Slicing a valley into transverse oscillators

(a) A particle in two dimensions has H = −∇² + V with V = x⁴/2 + 3x² + 4(y − x)² (ħ²/2m = 1). E₀ is its lowest energy. Bound E₀ from below by solving for y at fixed x, and from above by a trial state.
(b) As in (a), with V = 3x⁴ + 3x² + 4(y − x)².

Bounds are rounded outwards (lower ones down, upper ones up). Gaps and percentages come from the rounded numbers as printed.

(a) At fixed x the y oscillator has energy at least 2. So E₀ is at least the lowest level of a particle on the line, for which now V = x⁴/2 + 3x² + 2. Its ground state is even, so work on x > 0. For real W(x), integrating ‖ψ′ + Wψ‖² by parts gives H = A†A + U, with A = d/dx + W and U = V + W′ − W² (W(0) = 0 leaves no boundary term). As A†A ≥ 0, E₀ ≥ inf U, and a number lies under U if the difference can be written with no negative term.

With W = ax, U = x⁴/2 + (3 − a²)x² + a + 2, and inf U is largest near a = 1.81. For W = 7x/4,
  W′ = 7/4 and W² = 49x²/16
  U = x⁴/2 − x²/16 + 15/4
  U − 1919/512 = x⁴/2 − x²/16 + 1/512 = (1/2)(x² − 1/16)² ≥ 0
so E₀ ≥ 1919/512 > 3.748.

Upper bound, in the plane. Under ψ², let x and y − κx be independent Gaussians with variances α and β, and means 0. The Gaussian has ⟨H⟩ = 1/(4α) + 1/(4β) + κ²/(4β) + 3α²/2 + 3α + 4β + 4α(1 − κ)², and α = 23/100, β = 7/25 and κ = 1/2 give E₀ ≤ 25/23 + 25/28 + 25/112 + 15387/20000 + 28/25 + 23/100 < 4.323.

So 3.748 ≤ E₀ ≤ 4.323, a gap of 13% of the zero-point energy. Numerically (uncertified) E₀ ≈ 4.3213. On the same scale the lower bound misses it by 13%, and the upper by 0.039%. The problem on the line has its level near 3.8413, so slicing causes 84% of the best lower bound's miss.

(b) At fixed x the y oscillator has energy at least 2. So E₀ is at least the lowest level of a particle on the line, for which now V = 3x⁴ + 3x² + 2.

With W = ax, U = 3x⁴ + (3 − a²)x² + a + 2, and inf U is largest near a = 2.10. For W = 2x,
  W′ = 2 and W² = 4x²
  U = 3x⁴ − x² + 4
  U − 47/12 = 3x⁴ − x² + 1/12 = 3(x² − 1/6)² ≥ 0
so E₀ ≥ 47/12 > 3.916.

With W = bx² + ax, U = (3 − b²)x⁴ − 2abx³ + (3 − a²)x² + 2bx + a + 2, and inf U is largest near a = 2.08 and b = 0.415. For W = 3x²/8 + 17x/8,
  W′ = 3x/4 + 17/8 and W² = 9x⁴/64 + 51x³/32 + 289x²/64
  U = 183x⁴/64 − 51x³/32 − 97x²/64 + 3x/4 + 33/8
  U − 4 = x(x − 2/3)²(183x/64 + 71/32) + (11/64)(x − 68/99)² + 313/7128 ≥ 0
so E₀ ≥ 4.

Upper bound, in the plane. The Gaussian has ⟨H⟩ = 1/(4α) + 1/(4β) + κ²/(4β) + 9α² + 3α + 4β + 4α(1 − κ)², and α = 9/50, β = 7/25 and κ = 11/25 give E₀ ≤ 25/18 + 25/28 + 121/700 + 2079/2500 + 28/25 + 3528/15625 < 4.632.

So 4.000 ≤ E₀ ≤ 4.632, a gap of 14% of the zero-point energy. Numerically (uncertified) E₀ ≈ 4.6220. On the same scale the lower bounds 3.916 and 4.000 miss it by 15% and 13%, and the upper by 0.22%. The problem on the line has its level near 4.1971, so slicing causes 68% of the best lower bound's miss.